Counting the bound states of the well e^(−√r)/r

In the continuum in three dimensions, H = −∇² + V(r) (ħ = 1, mass ½), with V(r) = −60e^(−√r)/r. For E = 0, −4 and −30, limit the number N(ℓ) of levels below E with angular momentum ℓ, and the total Σ(2ℓ + 1)N(ℓ).

Limits and their constants are rounded outwards to the digits shown (lower ones down, upper ones up), before being turned into whole counts. The tables' limits and the percentages come from the printed numbers.

In t = ln r, N(ℓ) counts the levels of −d²/dt² − q below −λ², where λ = ℓ + ½ and q = r²(E − V). At E = 0, q = 60r e^(−√r), which peaks at r ≈ 4.0. As q ≤ 32.49 ≤ 6.5², only ℓ ≤ 5 can count (Hardy). Each nodal interval needs its own share of ∫q₊^p dt, where q₊ = max(q, 0) (Bargmann for p = 1, otherwise Glaser–Martin–Grosse–Thirring):
∫q₊ dt = 120, times 1/2, gives N ≤ 60.00/λ
∫q₊² dt = 2700, times 3/16, gives N ≤ 506.3/λ³
∫q₊⁴ dt = 15946875/8 ≈ 1993400, times 945/8192, gives N ≤ 230000/λ⁷
∫√q₊ dt = 8√15 ≈ 30.984, times 2/π, gives N ≤ 19.73, as V is monotonic (Calogero–Cohn)
Solvable wells in t, with y ∝ r^b, give both limits. Morse's c + A(2y − y²) has ⌈(√A − √(λ² − c))/|b| − ½⌉ levels. Pöschl and Teller's c + Ay/(1 + y)² has ⌈(√(A + b²/4) − 2√(λ² − c))/b − ½⌉ levels. A negative count means none. Interval arithmetic proves:
(a) Aimed at ℓ = 4, y = (r/4)^(1/4) allows q ≥ −87.89 + 120(2y − y²), so N ≥ ⌈43.317 − 4√(λ² + 87.89)⌉.
(b) Aimed at ℓ = 0, y = √(r/6) allows q ≥ −3.19 + 31(2y − y²), so N ≥ ⌈10.635 − 2√(λ² + 3.19)⌉.
(c) Aimed at ℓ = 4, y = (r/3.8)^(5/4) allows q ≤ 9.88 + 92y/(1 + y)², so N ≤ ⌈7.190 − 8√(λ² − 9.88)/5⌉ for λ² > 9.88.
(d) Aimed at ℓ = 0, y = r/2.9 allows q ≤ 0.04 + 148y/(1 + y)², so N ≤ ⌈11.676 − 2√(λ² − 0.04)⌉.
The table has the three integral limits that depend on λ, which are to be rounded down, and the lettered ones, which are to be rounded up. Then come the range that all the limits prove, Calogero and Cohn's included, and the true N from a validated node count.
ℓ | p=1 | p=2 | p=4 | (a) | (b) | (c) | (d) | proved | N
0 | 120 | 4060 | 29500000 | 5.76 | 6.92 | none | 10.76 | 7–11 | 9
1 | 40.0 | 151 | 13500 | 5.34 | 5.97 | none | 8.71 | 6–9 | 8
2 | 24.0 | 32.5 | 377 | 4.50 | 4.49 | none | 6.70 | 5–7 | 6
3 | 17.2 | 11.9 | 35.8 | 3.28 | 2.77 | 4.73 | 4.69 | 4–5 | 4
4 | 13.4 | 5.56 | 6.16 | 1.72 | 0.95 | 2.04 | 2.69 | 2–3 | 2
5 | 10.91 | 3.05 | 1.52 | −0.16 | −0.94 | −0.03 | 0.69 | 0 | 0
The total, 109, is bracketed by 7 + 18 + 25 + 28 + 18 = 96 and 11 + 27 + 35 + 35 + 27 = 135. For ℓ ≤ 5, Bargmann alone allows 706, and all the integrals 304. Numerically, as λ rises from ½, N drops at λ ≈ 1.0125, 1.6420, 2.2380, 2.8099, 3.3634, 3.9021, 4.4287, 4.9449 and 5.4524. These have Σλ ≈ 29.7939 and Σλ³ ≈ 506.191, which are 50% and 99.98% of their Lieb–Thirring limits, 60.00 and 506.3.

At E = −4, q = 60r e^(−√r) − 4r², which peaks at r ≈ 1.2 and vanishes at 2.81. As q ≤ 18.33 ≤ 4.5², only ℓ ≤ 3 can count. The integrals are about 44.131, 549.90, 127980 and 15.688, so N ≤ 22.07/λ, 103.2/λ³, 14770/λ⁷ and 9.99.
(a) Aimed at ℓ = 0, y = r/1.2 allows q ≥ 18(2y − y²), so N ≥ ⌈3.742 − λ⌉.
(b) Aimed at ℓ = 0, y = (r/1.2)^(3/4) allows q ≤ 19(2y − y²), so N ≤ ⌈5.312 − 4λ/3⌉.
ℓ | p=1 | p=2 | p=4 | (a) | (b) | proved | N
0 | 44.2 | 826 | 1900000 | 3.24 | 4.65 | 4–5 | 4
1 | 14.8 | 30.6 | 865 | 2.24 | 3.32 | 3–4 | 3
2 | 8.83 | 6.61 | 24.2 | 1.24 | 1.98 | 2 | 2
3 | 6.31 | 2.41 | 2.30 | 0.24 | 0.65 | 1 | 1
The total, 30, is bracketed by 4 + 9 + 10 + 7 = 30 and 5 + 12 + 10 + 7 = 34.

At E = −30, q = 30r(2e^(−√r) − r), which peaks at r ≈ 0.38 and vanishes at 0.812. As q ≤ 7.98 ≤ 3.5², only ℓ ≤ 2 can count. The integrals are about 17.461, 93.588, 4099.5 and 9.5760, so N ≤ 8.731/λ, 17.55/λ³, 473.0/λ⁷ and 6.10.
(a) Aimed at ℓ = 0, y = r/0.38 allows q ≥ 7.9(2y − y²), so N ≥ ⌈2.310 − λ⌉.
(b) Aimed at ℓ = 2, y = (r/0.38)^(3/4) allows q ≤ 0.08 + 7.9(2y − y²), so N ≤ ⌈3.248 − 4√(λ² − 0.08)/3⌉.
(c) Aimed at ℓ = 0, y = (r/0.35)^(3/4) allows q ≤ 8.1(2y − y²), so N ≤ ⌈3.295 − 4λ/3⌉.
ℓ | p=1 | p=2 | p=4 | (a) | (b) | (c) | proved | N
0 | 17.5 | 141 | 60600 | 1.81 | 2.70 | 2.63 | 2–3 | 3
1 | 5.83 | 5.20 | 27.7 | 0.81 | 1.29 | 1.30 | 1–2 | 1
2 | 3.50 | 1.13 | 0.78 | −0.19 | −0.06 | −0.03 | 0 | 0
The total, 6, is bracketed by 2 + 3 = 5 and 3 + 6 = 9.